Entropy of a three-state model with anisotropic exclusions on the square lattice

Each site of the infinite square lattice is in one of the states a, b, c. Neighbours along x may not form the pairs bb or cc, and neighbours along y may not form the pair ab, in either order. All allowed configurations have weight 1. Bound κ = lim Z^(1/N), where Z sums these weights on a rectangle of N sites with free boundaries. The entropy per site is ln κ.

Bounds are rounded outwards (lower ones down, upper ones up). Gaps and percentages come from the printed numbers.

Let λₙ and μₙ be the growth factors of Z per row on an open strip and on a cylinder, with rows of n sites along x. Building Z column by column instead uses a matrix S that is symmetric, because the weights are mirror symmetric. Rayleigh's principle for S, with half of a strip as trial vector, gives κ^(n−m) ≥ λₙ/λₘ for odd m < n, and tr Sⁿ gives κⁿ ≤ μₙ for even n (Calkin–Wilf).

Each growth factor is the top eigenvalue of a transfer matrix T. Rows equivalent under spatial symmetry form one class. Entry (i, j) sums the weights of all rows of class j that can follow one of class i. Rows that are forbidden, or that nothing can follow, are left out.

Strip of 1, on a, b, c: T = [1 0 1; 0 1 1; 1 1 1] has the characteristic factor x² − 2x − 1, so λ₁ = 1 + √2 ≈ 2.4142.
Strip of 2, on aa, ab, ac, bc: T = [1 0 2 0; 0 1 1 1; 1 1 2 1; 0 1 1 2] has the characteristic factor x⁴ − 6x³ + 8x² − 1, so λ₂ ≈ 4.0303. Closing it changes nothing, so μ₂ = λ₂.
Strip of 3, on aaa, aab, aac, aba, abc, aca, acb, bab, bac, bcb, cac, cbc: T = [1 0 2 0 0 1 0 0 0 0 1 0; 0 1 1 0 0 0 1 0 1 0 1 0; 1 1 2 0 0 1 1 0 1 0 1 0; 0 0 0 1 2 1 0 0 0 0 0 1; 0 0 0 1 2 1 1 0 0 0 0 1; 1 0 2 1 2 1 0 0 0 0 1 1; 0 1 1 0 1 0 1 0 1 0 1 1; 0 0 0 0 0 0 0 1 2 1 1 0; 0 1 1 0 0 0 1 1 2 1 1 0; 0 0 0 0 0 0 0 1 2 1 1 1; 1 2 2 0 0 1 2 1 2 1 1 0; 0 0 0 1 2 1 2 0 0 1 0 1] maps (13, 12, 19, 8, 10, 18, 15, 12, 18, 14, 28, 14) to (97, 92, 142, 60, 75, 139, 116, 90, 136, 104, 213, 104), so 104/14 ≤ λ₃ ≤ 116/15. Numerically, λ₃ ≈ 7.5710.
Cylinder of 3, on aaa, aab, aac, abc: T = [1 0 3 0; 0 1 1 2; 1 1 3 2; 0 1 1 3] has the characteristic factor x⁴ − 8x³ + 14x² − 1, so μ₃ ≈ 5.4262.
Cylinder of 4, on aaaa, aaab, aaac, aabc, abab, abac, abcb, acac, acbc, bcbc: T = [1 0 4 0 0 0 0 2 0 0; 0 1 1 2 0 1 0 1 1 0; 1 1 4 2 0 1 0 2 1 0; 0 1 1 3 0 1 0 1 2 0; 0 0 0 0 1 2 2 1 0 1; 0 1 1 2 1 2 2 1 1 1; 0 0 0 0 1 2 2 1 1 1; 1 2 4 4 1 2 2 2 2 1; 0 1 1 4 0 1 1 1 3 1; 0 0 0 0 1 2 2 1 2 2] maps (24, 19, 35, 24, 17, 29, 20, 54, 33, 25) to (272, 218, 401, 275, 194, 329, 227, 612, 377, 285), so 272/24 ≤ μ₄ ≤ 218/19. Numerically, μ₄ ≈ 11.403.

Each eigenvalue lies between a Rayleigh quotient and the largest ratio (Tv)ᵢ/vᵢ of a positive vector (Collatz–Wielandt), and what follows uses those enclosures unrounded, or the exact values. The table takes the best m, and gives the least gap so far in ln κ over the entropy, Δ ≈ 0.597 per site.
n | m | κ ≥ | κ ≤ | gap/Δ | time
2 | 1 | 1.6694 | 2.0076 | 31% | <0.01 s
3 | 1 | 1.7708 | – | 21% | <0.01 s
4 | 3 | 1.7943 | 1.8377 | 4.0% | <0.01 s
5 | 3 | 1.8097 | – | 2.6% | <0.01 s
6 | 5 | 1.8132 | 1.8202 | 0.65% | 0.01 s
7 | 5 | 1.8155 | – | 0.43% | 0.01 s
8 | 7 | 1.8160 | 1.8174 | 0.13% | 0.09 s
9 | 7 | 1.81642 | – | 0.090% | 0.1 s
10 | 9 | 1.81650 | 1.81676 | 0.024% | 1 s
11 | 9 | 1.81655 | – | 0.019% | 0.9 s
12 | 11 | 1.816565 | 1.816624 | 0.0054% | 10 s

Parity matters here: λ₃/λ₂ = 1.879 exceeds κ and μ₃^(1/3) = 1.757 is below κ. In ln κ, the row n = 4 lies 2.1% of Δ below the best lower bound and 1.9% above the best upper one, whereas the naive λ₄^(1/4) = 1.920 lies 9.3% above the upper. Strips and cylinders with rows along y give 1.8165 ≤ κ ≤ 1.8208 up to n = 8.

Altogether 0.596947 ≤ ln κ ≤ 0.596980. Averaging each interaction independently, like Pauling, gives κ ≈ 3 × (7/9)² = 1.8148, whose logarithm lies 0.16% of Δ below the lower bound.